A two-dimensional donor in a magnetic field, with a flux line: moment bounds

In effective atomic units H = ½(p + A)² − 1/r in the continuum plane, with A_φ = 0.25r + 0.5/r and no spin. Enclose E, the lowest level that goes as e^(imφ) with m = 0 and vanishes at the origin.

Bounds are rounded outwards (lower ones down, upper ones up). Gaps and percentages come from the printed numbers.

The radial potential is 0.125/r² − 1/r + 0.125 + 0.03125r². Without the charge, the lowest radial function is g = r^(1/2) exp(−0.125r²), at 0.5. Write E = 0.5 − b. Then b > 0, and dropping the r² term gives b ≤ 0.875.

The true radial function ψ is positive, so μⱼ = ∫rʲgψ dr are moments of a positive measure. Testing the equation against rʲg gives (b + 0.25j)μⱼ₊₁ = μⱼ + ½j(j + 1)μⱼ₋₁. From μ₀ = 1,
  μ₁ = 1/b
  μ₂ = (μ₁ + μ₀)/(b + 0.25) = (4 + 4b)/[b(1 + 4b)]
  μ₃ = (μ₂ + 3μ₁)/(b + 0.5) = (14 + 32b)/[b(1 + 4b)(1 + 2b)]
  μ₄ = (μ₃ + 6μ₂)/(b + 0.75) = (152 + 416b + 192b²)/[b(1 + 4b)(1 + 2b)(3 + 4b)]
  μ₅ = (μ₄ + 10μ₃)/(b + 1) = (572 + 1936b + 1472b²)/[b(1 + 4b)(1 + 2b)(3 + 4b)(1 + b)]
  μ₆ = (μ₅ + 15μ₄)/(b + 1.25) = (11408 + 41824b + 42368b² + 11520b³)/[b(1 + 4b)(1 + 2b)(3 + 4b)(1 + b)(5 + 4b)]

So every Hankel determinant of the moments is positive. Each is cleared of positive factors here, and solved within the interval left so far.
  μ₀μ₂ − μ₁²: −1 + 4b² > 0, so b ≥ 0.50000.
  μ₁μ₃ − μ₂²: −1 + 12b + 24b² − 16b³ > 0, which gains nothing at this precision.
  3×3, from μ₀ to μ₄: −2 + 13b − 80b² − 624b³ − 512b⁴ + 1216b⁵ + 1280b⁶ > 0, so b ≥ 0.71271.
  3×3, from μ₁ to μ₅: −20 − 133b + 3032b² + 20176b³ + 37216b⁴ + 2048b⁵ − 52224b⁶ − 34816b⁷ > 0, which gains nothing at this precision.
  4×4, from μ₀ to μ₆: −224 + 6384b + 100645b² + 596784b³ + 1638608b⁴ + 665472b⁵ − 8287744b⁶ − 21627904b⁷ − 16196608b⁸ + 15532032b⁹ + 36986880b¹⁰ + 24969216b¹¹ + 5898240b¹² > 0, so b ≥ 0.78332.

To illustrate, take b a little off the final result. At b = 0.81, μ₁ to μ₇ are 1.23457, 2.10808, 4.43648, 10.9519, 30.5617, 94.5827 and 318.779, and the matrix from μ₁ has pivots 1.23, 0.837, 0.996 and −1.0. So that is excluded.

Exact root isolation continues this, with abs(b) taken at the last upper bound:
last moment | degree in b | b ≥ | b ≤ | gap/abs(b) | seconds
μ₂ | 2 | 0.50 | 0.88 | 0.48 | <0.001
μ₃ | 3 | 0.50 | 0.88 | 0.48 | <0.001
μ₄ | 6 | 0.71 | 0.88 | 0.21 | 0.003
μ₅ | 7 | 0.71 | 0.88 | 0.21 | 0.004
μ₆ | 12 | 0.783 | 0.875 | 0.12 | 0.006
μ₇ | 14 | 0.783 | 0.807 | 0.030 | 0.007
μ₈ | 20 | 0.795 | 0.807 | 0.015 | 0.01
μ₉ | 22 | 0.7959 | 0.7986 | 0.0034 | 0.02
μ₁₀ | 30 | 0.7975 | 0.7986 | 0.0014 | 0.03
μ₁₁ | 33 | 0.79751 | 0.79779 | 3.5e-4 | 0.04
μ₁₂ | 42 | 0.79768 | 0.79779 | 1.4e-4 | 0.1
μ₁₃ | 45 | 0.797687 | 0.797714 | 3.4e-5 | 0.1
μ₁₄ | 56 | 0.7977043 | 0.7977136 | 1.2e-5 | 0.2
So −0.2977136 ≤ E ≤ −0.2977043. First-order theory gives b ≈ √0.25·Γ(1)/Γ(3/2) ≈ 0.5642, which understates the binding by 29%.